CH₃ torsion in ethyl hydroperoxide: the A–E splitting

The CH₃ group of ethyl hydroperoxide (SMILES CCOO), with the dihedrals O–O–C–C near 175° and C–O–O–H near 120°, turns about its C–C bond. In cm⁻¹, on 2π-periodic functions,

H = −6.29 d²/dφ² + V, V = 1024(1 − cos 3φ)/2 − 5(1 − cos 6φ)/2.

V was fitted to MP2/def2-TZVP energies along a relaxed scan, and F = 6.29 comes from the reduced moment of inertia; the rounded numbers define H.

H mixes the waves exp(imφ) only within a class of m modulo 3. Let E_A and E_E be the lowest levels for m ≡ 0 and m ≡ 1, and bound δ = E_E − E_A. All claims are about this model, not about experiment.

Bounds, including derived ones, are rounded outwards (lower ones down, upper ones up). Widths, ratios and the difference of two Ritz values come from the printed numbers.

With c = cos 3φ, V = 507 − 512c + 5c² ≥ 0. The positive function exp(bc) has local energy Hψ/ψ = V + 56.61(bc − b²(1 − c²)). At b = 2 that is 280.56 − 398.78c + 231.44c², least at c = 0.862, so by Barta's inequality both levels are at least 108.78.

In plane waves the diagonal is 6.29m² + 509.5, and m is coupled to m ± 3 by −256 and to m ± 6 by 1.25. For E_E keep the 5 waves m = −5, −2, 1, 4, 7, whose diagonal entries are 666.75, 534.66, 515.79, 610.14, 817.71. The lowest eigenvector of this block is about (0.265, 0.565, 0.642, 0.418, 0.153), and gives E_E ≤ 124.7.

Since V ≥ 0 and E_E ≤ 124.7, on the omitted waves H − E_E is at least the diagonal matrix 6.29m² − 124.7, which is 277.86 at m = −8, 504.3 at m = 10, 636.39 at m = −11 and 938.31 at m = 13, and larger beyond. Eliminating them (a Schur complement) therefore takes at most Σₘ H_am H_mb/(6.29m² − 124.7) from the block, as a matrix in a and b. The corners lose 256²/277.86 + 1.25²/636.39 = 235.86 at m = −5 and 256²/504.3 + 1.25²/938.31 = 129.96 at m = 7; the off-diagonal entries beside them lose −1.15 and −0.635, and the diagonal loses 0.00562 at m = −2 and 0.00310 at m = 4. With 94.1 subtracted from its diagonal, the lowered block has the positive pivots 336.8, 247.7, 159.1, 108.2, 0.18. So E_E ≥ 94.1.

Keeping more waves of least |m| in each class gives (fewer than 3 do not bound δ, and are left out):

waves | E_A | E_E | δ | width/final δ | time
3 | [−809, 176] | ≤ 179.9 | no bound | – | 4 ms
5 | [104.4, 122.9] | [94.1, 124.7] | [−29, 21] | 520000 | 20 ms
7 | [115.45, 116.19] | [115.1, 116.5] | [−1.1, 1.1] | 23000 | 30 ms
9 | [115.741, 115.759] | [115.735, 115.771] | [−0.024, 0.030] | 570 | 50 ms
11 | [115.74629, 115.74653] | [115.74631, 115.74686] | [−0.00022, 0.00057] | 8.3 | 60 ms
13 | [115.7463437, 115.7463455] | [115.7464384, 115.7464432] | [9.29×10⁻⁵, 9.95×10⁻⁵] | 0.069 | 90 ms
15 | [115.7463440062, 115.7463440137] | [115.746439263, 115.746439289] | [9.5249×10⁻⁵, 9.5283×10⁻⁵] | 0.00036 | 100 ms
17 | [115.74634400714, 115.74634400717] | [115.74643926703, 115.74643926712] | [9.525986×10⁻⁵, 9.525998×10⁻⁵] | 1.3×10⁻⁶ | 200 ms

With 3 waves the omitted floor, 157.25 at |m| = 5, is not above the rounded upper bound 179.9, so E_E has no Schur bound. Barta's bound misses E_A by 7.0, or 73000 times δ, and the Schur bound overtakes it with 7 waves. The two levels' brackets separate with 13 waves. The difference of two Ritz values is no bound: with 11 waves it is 0.00033. For ethyl hydroperoxide the splitting is 2.8558 to 2.8559 MHz, 1.51×10⁻⁵ of the free rotor's value 6.29 cm⁻¹.

Changing one thing at a time:

change | waves | E_A | δ | lower end/9.525986×10⁻⁵
CD₃ (F = 3.64) | 21 | [88.698, 88.699] | [4.062×10⁻⁷, 4.063×10⁻⁷] | 0.00426
CT₃ (F = 2.75) | 23 | [77.327, 77.328] | [1.329×10⁻⁸, 1.330×10⁻⁸] | 0.000140
cos 6φ term dropped | 17 | [116.73, 116.74] | [9.20292×10⁻⁵, 9.20295×10⁻⁵] | 0.966
coefficient 1024 lowered to 870 | 15 | [106.24, 106.25] | [0.0003180, 0.0003181] | 3.34
coefficient 1024 raised to 1200 | 17 | [125.75, 125.76] | [2.643×10⁻⁵, 2.644×10⁻⁵] | 0.277

Without the term in cos 6φ H is Mathieu's operator with q = 1024/56.61 ≈ 18.0887. The deep-well formula 339.66·√(2/π)·q^(3/4)·exp(−4√q) gives 9.720×10⁻⁵, which is 1.06 times the certified 9.20292×10⁻⁵.

Gaps and ratios use the printed bounds unless stated. Intermediate decimals and uncertified values are each rounded from full precision. The final splitting is the row with 17 waves.